12 repelling beads joined by 11 springs into a tree

Classical beads a to l move in three dimensions. Each of the springs ab, bc, bg, bh, bi, bj, bk, bl, cd, de, df has the energy r²/2, and each of the 66 pairs of beads adds 1/r², r being their distance. Springs can cross. Enclose the lowest energy E₀.

Bounds are rounded outwards (lower ones down, upper ones up), the best c down, and energies in other dimensions up. Unless stated otherwise, gaps come from the printed bounds.

For any w > 0, 1/r² ≥ m(w) − wr²/2 with m = √(2w), and equality at w = 2/r⁴. Giving each pair a weight w leaves Σ m(w) plus a quadratic form in the positions, with the matrix Ω = L − L(w), where L is the springs' graph Laplacian and L(w) that of the weights. So Ω ⪰ 0 proves E₀ ≥ Σ m(w).

Equal weights. The degrees are 1, 8, 2, 3, 1, 1, 1, 1, 1, 1, 1, 1, and det(λ − L) = λ(λ − 1)⁷(λ⁴ − 15λ³ + 62λ² − 74λ + 12). Its lowest nonzero root, 0.1915, must cover the eigenvalue 12w of L(w), so w = 0.01595 (rounded down) and E₀ ≥ 11.78.

Paths. There are 11, 32, 9, 14 pairs at graph distances D = 1, 2, 3, 4. Try w = c/D⁴. By Cauchy–Schwarz a pair's r² is at most D times the sum of r² along a shortest path, so it loads each spring there by c/D³, shared equally among such paths. The loads, divided by c, are
bc: 1 + 8/8 + 9/27 + 14/64 = 2.5521
ab bg bh bi bj bk bl: 1 + 7/8 + 1/27 + 2/64 = 1.9433
cd: 1 + 3/8 + 9/27 + 14/64 = 1.9271
de df: 1 + 2/8 + 1/27 + 7/64 = 1.3964
Loads up to 1 keep Ω ⪰ 0, so c ≈ 0.3918. The unrounded c gives m ≈ 0.8853, 0.2213, 0.0984, 0.0553 and E₀ ≥ 18.47. Testing Ω directly allows c = 0.5358, for 21.60.

Free weights. E is convex in the Gram matrix of the beads, so its minimum in 11 dimensions is easy to find, and its unrounded distances give the best w, here rounded down.
pairs | D | r | w | m | r in 3D
ab bg bh bi bj bk bl | 1 | 1.505 | 0.39 | 0.8832 | 1.52–1.56
bc | 1 | 1.725 | 0.226 | 0.6723 | 1.79
cd | 1 | 1.469 | 0.429 | 0.9263 | 1.48
de df | 1 | 1.311 | 0.676 | 1.1628 | 1.31
ac cg ch ci cj ck cl | 2 | 2.495 | 0.0516 | 0.3212 | 2.02–3.20
ag ah ai aj ak al gh gi gj gk gl hi hj hk hl ij ik il jk jl kl | 2 | 2.257 | 0.0771 | 0.3927 | 1.77–2.91
bd | 2 | 3.194 | 0.0192 | 0.1960 | 3.27
ce cf | 2 | 2.515 | 0.05 | 0.3162 | 2.53
ef | 2 | 2.026 | 0.118 | 0.4858 | 2.01
ad dg dh di dj dk dl | 3 | 3.780 | 0.00979 | 0.1399 | 3.22–4.64
be bf | 3 | 4.152 | 0.00673 | 0.1160 | 4.23–4.24
ae af eg eh ei ej ek el fg fh fi fj fk fl | 4 | 4.669 | 0.0042 | 0.0917 | 3.95–5.58
Ω has the diagonal 0.078, 5.011, 0.884, 1.131, 0.12, 0.12, 0.078, 0.078, 0.078, 0.078, 0.078, 0.078, and exact elimination finds only the positive pivots 0.08, 0.217, 0.224, 0.320, 0.001, 0.0003, 0.0004, 0.0004, 0.0004, 0.0003, 0.0003. So E₀ ≥ 24.41. Weights of 14 digits (0.01 s) give 24.41, and with the best of 150 descents in 3D,
24.41 ≤ E₀ ≤ 25.39.

Relative to the upper bound, the gap is 54% with equal weights, 27% with paths, 15% with the best c and 3.9% with free weights. The relaxed optimum spans 8 dimensions (numerically), with Σx² = 36.1, 2.55, 2.55, 2.55, 2.55, 2.55, 2.55, 2.05 along its principal axes. The trial has Σx² = 41.0, 8.06, 6.59. Of the gap, from unrounded values, 0.1% is the quadratic form Ω, and the tangents lose 99.9%, led by the rows of ag (73.1%), ac (16.6%) and ae (4.7%). The best energies found in 1D (43.58) and in 2D (27.92) obey the same bound.